A random-field ferromagnet on the triangular lattice, repeating every 20 sites

The infinite triangular lattice consists of the integer points (x, y), with metric R² = x² + xy + y². Spins σ = ±1 have H = −Σ J σσ′ − Σ η σ, with bonds on the pairs at R² = 1. The couplings have periods (5,0) and (0,4). Counting x from 0 along each row, the rows y = 0 to 3 of a cell are abcde, fghij, klmno, pqrst. Two letters name a bond, which may cross into the next cell. Unless listed, J = 1 and η = 0.

Sample 1: η = −1 on s; η = −2 on l, n; η = 2 on a, c, k; η = 3 on h; η = −4 on g, m, t; η = −5 on p; η = 5 on f; η = −6 on d; η = 6 on i, j.
Sample 2: η = 1 on k; η = 2 on l; η = 3 on g; η = −4 on e; η = −5 on m; η = −6 on d, h; η = 6 on n.
Sample 3: η = 1 on i; η = −2 on e; η = 2 on m; η = −3 on g; η = 3 on p; η = −4 on b; η = 4 on k; η = 5 on q; η = −6 on j.
Sample 4: η = −2 on o, t; η = 2 on c; η = 4 on e, s; η = −5 on p; η = 5 on m, n; η = −6 on a.

Bound each sample's ground-state energy per cell, E₀, over all configurations of the infinite lattice.

Per cell, E = −S + 2W, where S is the sum of the strengths |J| and |η|, and W is that sum over the broken (positive) terms. A path of bonds between opposite fields, written [a…b], must break a bond or an end's field. If such paths are weighted so that those through each term add to at most its strength, their total weight is at most W. Those tried here repeat no letter and have at most 6 terms.

Sample 1 has S = 114. Its shortest candidates have 3 terms ([ap], [cd], [cg], [cs], [dh], [di], [fg], [gh], [gk], [hl], [hm], [im], [in], [jn], [kl], [kp], [kt]), and the best weights give W ≥ 13. Breaking ap, di, fg, im, in, jn, c, h, k in every cell (a single letter is a field) would pay for these, but gives [aql] no break. Allowing up to 4, 5 terms (107, 523 candidates) gives 22, 23.
The certificate puts weight 1 on [cg], [cd], [di], [dh], [fg], [gh], [hl], [in], [im], [jn], [kp], [kl], [aqp], [abg], [dei], [fkt], [fot], [ihm], [jos], [jet], [jap], [faep], [fbqm]. So E₀ ≥ −114 + 2·23 = −68.
Setting σ = +1 only on f, i, j breaks af, aj, bf, di, ei, ej, fg, fk, fo, hi, im, in, jn, jo, a, c, h, k, so W = 23 and E₀ = −68. The shortest paths proved 57% of W.

Sample 2 has S = 93. Its shortest candidates have 3 terms ([gh], [hl], [lm], [mn]), and the best weights give W ≥ 4. Breaking gh, hl, lm, mn in every cell would pay for these, but gives [din] no break. Allowing up to 4, 5 terms (30, 151 candidates) gives 11, 12.
The certificate puts weight 1 on [gh], [hl], [lm], [mn], [din], [dsn], [ejn], [etk], [gch], [mrn], [dton], [eabg]. So E₀ ≥ −93 + 2·12 = −69.
Setting σ = −1 on the whole cell breaks g, k, l, n, so W = 12 and E₀ = −69. The shortest paths proved 33% of W.

Sample 3 has S = 90. Its shortest candidates have 3 terms ([bq], [ei], [ep], [gk], [ij]), and the best weights give W ≥ 4. Breaking bq, ep, gk, i in every cell would pay for these, but gives [brm] no break. Allowing up to 4, 5 terms (40, 193 candidates) gives 13, 15.
The certificate puts weight 1 on [bq], [gk], [ij], [brq], [bap], [etk], [eim], [glq], [jok], [jep], [jaq], [jfk], [bchm], [ghlp], [jnmq]. So E₀ ≥ −90 + 2·15 = −60.
Setting σ = +1 on the whole cell breaks b, e, g, j, so W = 15 and E₀ = −60. The shortest paths proved 27% of W.

Sample 4 has S = 95. Its shortest candidates have 3 terms ([ae], [ep], [et], [no], [os], [st]), and the best weights give W ≥ 6. Breaking ae, ep, et, no, os, st in every cell would pay for these, but gives [aqm] no break. Allowing up to 4, 5 terms (32, 176 candidates) gives 11, 14.
The certificate puts weight 1 on [ae], [et], [ep], [no], [os], [aje], [abc], [mqp], [mlp], [pts], [sdt], [afjn], [aqrn], [cgkp]. So E₀ ≥ −95 + 2·14 = −67.
Setting σ = −1 only on a, p breaks ab, ae, af, aj, aq, ep, kp, lp, pq, pt, o, t, so W = 14 and E₀ = −67. The shortest paths proved 43% of W.

All this took 0.3 s, with the cell's paths already listed.